Onsager's lower bound for Ts²⁺

The tennessine ion Ts²⁺ has 115 electrons and a fixed nucleus, with H = Σᵢ(−½∇ᵢ² − 117/rᵢ) + W (continuum, nonrelativistic, atomic units), where W sums 1/rᵢⱼ over 6555 pairs. Bound its lowest energy E by replacing W with a one-electron potential.

Bounds are rounded outwards (lower ones down, upper ones up). Gaps and percentages come from the printed numbers.

The Hartree–Fock determinant [Rn] 5f¹⁴ 6d¹⁰ 7s² 7p³ ⁴S° gives E ≤ −45399. Its repulsion, 16584, is a spherical Hartree energy of 17221 less X = 637 for exchange and self-interaction. Dropping W leaves hydrogenic shells with 2, 8, 18, 32, 50 and 5 electrons, so E ≥ −117²(2/2 + 8/8 + 18/18 + 32/32 + 50/50 + 5/72) ≥ −69396.

Smear each electron into a unit cloud ∝ exp(−|x − xᵢ|²/s²). By Newton's theorem two clouds repel by at most 1/rᵢⱼ, and the 115 clouds minus any screening charge σ have positive Coulomb energy, a square that we drop. If σ is a sum of Gaussians with charges q and radii a,

W ≥ Σᵢu(rᵢ) − D,  u(r) = Σq erf(r/√(a² + s²))/r − 1/(√(2π)s),  D = ΣΣqq′/√(π(a² + a′²)).

The electrons are now independent, so E is at least the sum of the 115 lowest levels of −½∇² − 117/r + u, less D. One Gaussian, with q = 84.8, a = 0.19 and s = 0.048, makes u = 84.8 erf(r/√0.038404)/r − 1/(0.048√(2π)) and D = 84.8²/(0.19√(2π)) ≤ 15099.00. Sturm counts bound the levels from below, per electron: 1s² −6365.48, 2s² −1243.78, 2p⁶ −1240.24, 3s² −338.20, 3p⁶ −331.52, 3d¹⁰ −317.49, 4s² −101.92, 4p⁶ −95.42, 4d¹⁰ −81.35, 4f¹⁴ −56.75, 5s² −52.11, 5p⁶ −49.34, 5d¹⁰ −43.87, 5f¹⁴ −36.01, 6s² −34.36, 6p⁶ −33.01, 6d¹⁰ −30.35, 5g⁵ −29.18, so E ≥ −32944.02 − 15099.00 ≥ −48044.

Mean radii run from 0.013 to 2.7, so let each electron take, at each r, the allowed s that makes u largest. Each row refits the parameters (the first four rows start from the later ones), and its gap is measured from −45399.

Gaussians in σ | total charge | allowed widths | E ≥ | gap | gap/X | seconds
1 | 84.8 | 0.048 | −48044 | 2645 | 4.15 | 0.7
6 | 113.66 | 0.037 | −46869 | 1470 | 2.31 | 0.9
5 | 114.2 | 0.022, 0.085 | −46319 | 920 | 1.44 | 1
6 | 114.4 | 0.017, 0.044, 0.14 | −46168 | 769 | 1.21 | 1
1 | 83.5 | all | −47580 | 2181 | 3.42 | 0.6
2 | 103.1 | all | −46264 | 865 | 1.36 | 0.7
3 | 109.3 | all | −46060 | 661 | 1.04 | 2
4 | 111.7 | all | −46031 | 632 | 0.992 | 2
5 | 113.9 | all | −46022 | 623 | 0.978 | 3
6 | 114.4 | all | −46021 | 622 | 0.976 | 3

Of the first row's gap, more Gaussians alone remove 44%, free widths alone 18%, and both 76%.

With the single width 0.037, (q, a) = (0.76, 0.034), (4.1, 0.045), (12.5, 0.072), (33.8, 0.17), (39.4, 0.46), (23.1, 1.2) gives D ≤ 16370.94 and, per electron, the lower bounds 1s² −6251.87, 2s² −1165.92, 2p⁶ −1152.81, 3s² −322.22, 3p⁶ −310.33, 3d¹⁰ −283.50, 4s² −100.04, 4p⁶ −93.39, 4d¹⁰ −79.44, 4f¹⁴ −58.24, 5s² −33.85, 5p⁶ −30.78, 5d¹⁰ −24.76, 5f¹⁴ −16.66, 6s² −15.45, 6p⁶ −14.35, 6d¹⁰ −12.47, 7s² −11.77, 7p³ −11.56, so E ≥ −30497.18 − 16370.94 ≥ −46869.

The last row's (q, a) = (1.6, 0.012), (4.9, 0.032), (13.6, 0.076), (32.2, 0.18), (39.1, 0.46), (23, 1.2) gives D ≤ 17167.64 (the unrounded sum of self-energies near 85.1, 299, 971, 2298, 1326, 176 and cross terms near 259, 319, 322, 153, 34.6, 912, 974, 469, 106, 2529, 1287, 294, 2876, 689, 790). At a few radii, with one term for each Gaussian and the smeared electron's self-energy last, adding the terms as rounded:

r | best s | u(r) | screened charge 117 − ru
0.01 | 0.0092 | 104 + 161 + 199 + 201 + 96 + 22 − 43 = 740 | 109.6
0.03 | 0.015 | 52 + 126 + 189 + 199 + 96 + 22 − 27 = 657 | 97.3
0.1 | 0.032 | 16.0 + 48.9 + 124.3 + 180.6 + 94.2 + 21.6 − 12.5 = 473.1 | 69.7
0.3 | 0.080 | 5.3 + 16.3 + 45.3 + 104.0 + 83.0 + 21.1 − 5.0 = 270.0 | 36.0
1 | 0.29 | 1.60 + 4.90 + 13.60 + 32.20 + 38.74 + 17.20 − 1.38 = 106.86 | 10.1
3 | 1.1 | 0.53 + 1.63 + 4.53 + 10.73 + 13.03 + 7.60 − 0.36 = 37.69 | 3.9

Its lowest levels, beside those of the bare nucleus:

subshell | electrons | −117²/2n² | level ≥ | running sum
1s | 2 | −6845 | −6117.80 | −12235.60
2s | 2 | −1711 | −1122.05 | −14479.70
2p | 6 | −1711 | −1096.08 | −21056.18
3s | 2 | −761 | −310.68 | −21677.54
3p | 6 | −761 | −296.85 | −23458.64
3d | 10 | −761 | −270.38 | −26162.44
4s | 2 | −428 | −92.18 | −26346.80
4p | 6 | −428 | −85.17 | −26857.82
4d | 10 | −428 | −71.77 | −27575.52
4f | 14 | −428 | −52.83 | −28315.14
5s | 2 | −274 | −25.39 | −28365.92
5p | 6 | −274 | −22.19 | −28499.06
5d | 10 | −274 | −16.25 | −28661.56
5f | 14 | −274 | −8.42 | −28779.44
6s | 2 | −190 | −5.95 | −28791.34
6p | 6 | −190 | −4.75 | −28819.84
6d | 10 | −190 | −2.70 | −28846.84
7s | 2 | −140 | −1.42 | −28849.68
7p | 3 | −140 | −1.11 | −28853.01

So E ≥ −28853.01 − 17167.64 ≥ −46021, and the gap of 622 is 1.4% of the upper bound's size and 3.8% of the repulsion. Deleting each Gaussian in turn, without refitting, costs 83, 420, 1692, 4157, 2178 and 233.

Evaluating each step in the determinant splits the gap (uncertified):

source | first row | last row
smearing | 948 | 268
square: clouds about their mean | 566 | 347
square: that mean minus σ | 942 | 3
the rest: orbital relaxation, mesh and rounding | 189 | 4

The hole energy, u minus the potential of σ, stands in for exchange. Per electron:

orbital | ⟨r⟩ | s there | exchange | hole energy | ratio
1s | 0.013 | 0.010 | −41.5 | −63.8 | 1.5
2s | 0.054 | 0.022 | −17.7 | −30.7 | 1.7
2p | 0.045 | 0.019 | −17.7 | −34.0 | 1.9
3s | 0.13 | 0.040 | −9.50 | −17.1 | 1.8
3p | 0.12 | 0.037 | −9.38 | −18.0 | 1.9
3d | 0.11 | 0.035 | −9.28 | −19.1 | 2.1
4s | 0.27 | 0.072 | −5.26 | −9.67 | 1.8
4p | 0.26 | 0.070 | −5.11 | −9.90 | 1.9
4d | 0.26 | 0.070 | −4.87 | −10.1 | 2.1
4f | 0.23 | 0.062 | −4.53 | −10.3 | 2.3
5s | 0.52 | 0.14 | −2.87 | −5.26 | 1.8
5p | 0.53 | 0.14 | −2.71 | −5.21 | 1.9
5d | 0.55 | 0.15 | −2.41 | −5.01 | 2.1
5f | 0.60 | 0.16 | −1.88 | −4.51 | 2.4
6s | 1.0 | 0.29 | −1.22 | −2.42 | 2.0
6p | 1.1 | 0.32 | −1.08 | −2.26 | 2.1
6d | 1.3 | 0.39 | −0.791 | −1.89 | 2.4
7s | 2.4 | 0.84 | −0.339 | −0.851 | 2.5
7p | 2.7 | 0.97 | −0.312 | −0.726 | 2.3

Summed over the determinant's electrons, hole energies overshoot exchange by 45, 124, 165, 171, 83, 20 and 2.3 in shells n = 1, 2, 3, 4, 5, 6 and 7. The gap is 660 times the 7p orbital's binding energy, 0.943, far too coarse for ionization energies.